The best order of 6 unequal ions in a linear harmonic trap

6 classical particles move on the x axis: 1 of kind A (charge q = 2, trap energy x²), 3 of kind B (charge q = 3, trap energy 1.5x²), 1 of kind C (charge q = 4, trap energy 2x²) and 1 of kind D (charge q = 6, trap energy 3x²). A pair at distance r adds qq′/r. Find the order in the ground state, and enclose its energy E₀.

Bounds, including the cost of other orders, are rounded outwards (lower ones down, upper ones up), and the closest rival's energy down and its slack up. Percentages come from the printed bounds.

Clusters first. Write each trap energy as kx²/2. The k total 21, so Lagrange's identity bounds the trap energy below by Σ_pairs kk′r²/42, and each pair can be minimized alone.
pair | number | energy | best r | minimum
AB | 3 | (1/7)r² + 6/r | 2.759 | 3.2621
AC | 1 | (4/21)r² + 8/r | 2.759 | 4.3495
AD | 1 | (2/7)r² + 12/r | 2.759 | 6.5243
BB | 3 | (3/14)r² + 9/r | 2.759 | 4.8932
BC | 3 | (2/7)r² + 12/r | 2.759 | 6.5243
BD | 3 | (3/7)r² + 18/r | 2.759 | 9.7864
CD | 1 | (4/7)r² + 24/r | 2.759 | 13.0486
So E₀ ≥ 97.32. The sum of a triple's three such pair energies has the minimum (certified as below) ABB 12.647 (×3), ACB 15.507 (×3), ADB 21.127 (×3), ADC 25.895 (×1), BBB 16.378 (×1), BCB 19.859 (×3), BDB 26.675 (×3), BDC 32.164 (×3). Each pair lies in 4 triples, and dividing the total by 4 gives E₀ ≥ 106.55. The 15 clusters of 4, divided by 6, give 114.33. The 6 clusters of 5, divided by 4, give 120.47.

In a fixed order each pair energy is convex in x′ − x, so it lies above its tangent at trial positions, a constant force qq′/r². The particles then decouple. With G the net force on one from the others, minimizing kx²/2 − Gx gives E ≥ E_trial − Σ (kx − G)²/(2k) for that whole order. Take ABCDBB at −3.43, −2.255, −1.015, 0.455, 1.863, 3.122. For each later particle, a row gives the distance, the pair energy and the force on that particle.
A₁ | 1.175, 5.10638, 4.346 | 2.415, 3.31263, 1.372 | 3.885, 3.0888, 0.795 | 5.293, 1.13357, 0.214 | 6.552, 0.91575, 0.14
B₂ | 1.24, 9.67742, 7.804 | 2.71, 6.64207, 2.451 | 4.118, 2.18553, 0.531 | 5.377, 1.6738, 0.311
C₃ | 1.47, 16.32653, 11.106 | 2.878, 4.16956, 1.449 | 4.137, 2.90065, 0.701
D₄ | 1.408, 12.78409, 9.08 | 2.667, 6.74916, 2.531
B₅ | 1.259, 7.14853, 5.678
particle | G | kx | slack
A₁ | −6.867 | −6.86 | 1.2×10⁻⁵
B₂ | −6.751 | −6.765 | 3.3×10⁻⁵
C₃ | −4.08 | −4.06 | 5.0×10⁻⁵
D₄ | 2.741 | 2.73 | 1.0×10⁻⁵
B₅ | 5.596 | 5.589 | 8.2×10⁻⁶
B₆ | 9.361 | 9.366 | 4.2×10⁻⁶
The rows' pair energies sum to 13.55713 + 20.17882 + 23.39674 + 19.53325 + 7.14853, and the trap adds 41.90044. The minimum for ABCDBB is therefore in [125.71479, 125.71492].

trial for ABCDBB | lower | upper | gap/E₀
equal spacing 1.3 from −3.45, matched to the equilibrium | 121.3 | 126.4 | 4.1%
equilibrium rounded to 0.1 | 124.96 | 125.81 | 0.68%
equilibrium rounded to 0.01 | 125.692 | 125.717 | 0.020%
equilibrium rounded to 0.001 | 125.71479 | 125.71492 | 0.00010%
Measured from the final upper bound, the cluster bounds leave 23%, 15%, 9.1% and 4.2%.

The closest rival, ABDCBB, taken at −3.4, −2.21, −0.76, 0.7, 1.91, 3.15, has the unbalanced forces 0.013, 0.045, −0.118, 0.157, −0.119, 0.033, so it can't go below its energy less its slack, 125.7974 − 0.0072 = 125.7902. Certifying all 60 orders (up to reflection) at their equilibria, in interval arithmetic, took 0.09 s. The table has the lowest 14 and the highest two.
rank | order | spacings | E, at least
1 | ABCDBB | 1.18, 1.24, 1.47, 1.41, 1.26 | 125.71490
2 | ABDCBB | 1.19, 1.45, 1.46, 1.20, 1.24 | 125.7969
3 | ABBDCB | 1.17, 1.12, 1.35, 1.51, 1.39 | 125.839
4 | ACBDBB | 1.31, 1.21, 1.34, 1.40, 1.26 | 125.945
5 | ABDBCB | 1.19, 1.44, 1.34, 1.19, 1.37 | 125.966
6 | ACDBBB | 1.32, 1.54, 1.34, 1.09, 1.24 | 126.018
7 | BACDBB | 1.09, 1.09, 1.46, 1.41, 1.26 | 126.159
8 | BADCBB | 1.11, 1.28, 1.46, 1.20, 1.24 | 126.200
9 | BABDCB | 1.08, 0.97, 1.34, 1.51, 1.39 | 126.309
10 | ABBCDB | 1.16, 1.10, 1.15, 1.47, 1.61 | 126.325
11 | ABBDBC | 1.17, 1.12, 1.35, 1.38, 1.32 | 126.327
12 | ABCBDB | 1.17, 1.22, 1.15, 1.35, 1.61 | 126.350
13 | BADBCB | 1.11, 1.28, 1.33, 1.18, 1.37 | 126.372
14 | BBADCB | 1.23, 0.95, 1.19, 1.51, 1.39 | 126.435
59 | CBABBD | 1.28, 0.90, 0.87, 1.01, 1.41 | 129.54
60 | CBBABD | 1.28, 1.03, 0.87, 0.89, 1.40 | 129.57
The first equilibrium's energy is at most 125.71491. So 125.71490 ≤ E₀ ≤ 125.71491, and the ground state is ABCDBB. Any inequivalent order costs at least 0.081 more, about 0.064% of E₀.